A trapped atom with Weyl spin–orbit coupling

A spin-½ particle in three continuum dimensions has H = ½p² + ½r² + ½σ·p + 0.1σ·L, with Pauli matrices σ and ħ = m = 1. Enclose E, the second level of total angular momentum J = 1/2.

Bounds, including intermediate ones, are rounded outwards (lower ones down, upper ones up). Relative gaps and percentages come from the printed numbers.

The oscillator states (n, ℓ) in this sector have ℓ = 0 or 1, and energy 2n + ℓ + 3/2. On them σ·L = 0 and −2. The term in σ·p joins (n, 0) to (n, 1), with the squared element 0.25(n + 3/2), and (n, 1) to (n + 1, 0), with 0.25(n + 1). The sector is a chain with energies aᵢ and bonds bᵢ from i to i + 1:
i | n, ℓ | aᵢ | bᵢ²
0 | 0, 0 | 1.5 | 0.375
1 | 0, 1 | 2.3 | 0.25
2 | 1, 0 | 3.5 | 0.625
3 | 1, 1 | 4.3 | 0.5
4 | 2, 0 | 5.5 | 0.875
5 | 2, 1 | 6.3 | 0.75
6 | 3, 0 | 7.5 | 1.125
7 | 3, 1 | 8.3 | 1

Cutting the chain gives upper bounds. For lower bounds, Cauchy–Schwarz trades each bond b of the tail for shifts −w and −b²/w of its two sites. If the tail then stays above ε, there are at most as many levels below ε as negative pivots dᵢ = aᵢ − ε − bᵢ²/dᵢ₊₁.

Keep 3 sites, with w alternating between 0.37 and 0.19 from b₂ on. Site 3 becomes 4.3 − 0.19 − 0.625/0.37 ≥ 2.420, and site 4 becomes 5.5 − 0.37 − 0.5/0.19 ≥ 2.498. Every two sites these rise by 1.3 and 0.68. At ε = 2.386:
  d₂ = 1.114 − 0.37 ≈ 0.744
  d₁ = −0.086 − 0.25/0.744 ≈ −0.42202
  d₀ = −0.886 + 0.375/0.42202 ≈ 0.0026
With one negative pivot, E ≥ 2.386. The plain cut at ε = 2.455 has
  d₂ = 1.045
  d₁ = −0.155 − 0.25/1.045 ≈ −0.39423
  d₀ = −0.955 + 0.375/0.39423 ≈ −0.0038
With two negative pivots, E ≤ 2.455.

Keep 6 sites, with w alternating between 0.16 and 0.2 from b₅ on. Site 6 becomes 7.5 − 0.2 − 0.75/0.16 ≥ 2.612500, and site 7 becomes 8.3 − 0.16 − 1.125/0.2 ≥ 2.515000. Every two sites these rise by 0.44 and 0.75. At ε = 2.389018:
  d₅ = 3.910982 − 0.16 ≈ 3.750982
  d₄ = 3.110982 − 0.875/3.750982 ≈ 2.8777098
  d₃ = 1.910982 − 0.5/2.8777098 ≈ 1.73723272
  d₂ = 1.110982 − 0.625/1.73723272 ≈ 0.75121443
  d₁ = −0.089018 − 0.25/0.75121443 ≈ −0.42181246
  d₀ = −0.889018 + 0.375/0.42181246 ≈ 0.0000027
With one negative pivot, E ≥ 2.389018. The plain cut at ε = 2.389045 has
  d₅ = 3.910955
  d₄ = 3.110955 − 0.875/3.910955 ≈ 2.88722448
  d₃ = 1.910955 − 0.5/2.88722448 ≈ 1.737778303
  d₂ = 1.110955 − 0.625/1.737778303 ≈ 0.751300377
  d₁ = −0.089045 − 0.25/0.751300377 ≈ −0.421801388
  d₀ = −0.889045 + 0.375/0.421801388 ≈ −0.00000098
With two negative pivots, E ≤ 2.389045.

In exact arithmetic, with gaps relative to the oscillator energy 1:
sites | first w | lower | upper | relative gap | seconds
2 | 0.35 | 2.37 | 2.64 | 0.27 | 0.03
3 | 0.37 | 2.386 | 2.455 | 0.069 | 0.03
4 | 0.18 | 2.3887 | 2.3962 | 0.0075 | 0.04
5 | 0.24 | 2.38900 | 2.38961 | 6.1e-4 | 0.04
6 | 0.16 | 2.389018 | 2.389045 | 2.7e-5 | 0.04
8 | 0.15 | 2.389019897 | 2.389019924 | 2.7e-8 | 0.03

The eigenstate's weights on sites 0 to 5 are about 0.2355, 0.4963, 0.2198, 0.0455, 0.0027 and 1.7e-4 (uncertified). Second-order perturbation theory from site 1 gives 2.3 + 0.375/0.8 − 0.25/1.2 ≈ 2.560, which is above the best upper bound by 17% of 1.

The lowest level at four values of J:
J | without σ·p | lower | upper
1/2 | 1.5 | 1.14057 | 1.14058
3/2 | 2.6 | 2.01774 | 2.01775
5/2 | 3.7 | 2.90149 | 2.90150
7/2 | 4.8 | 3.78941 | 3.78942
Of these, J = 1/2 is the lowest.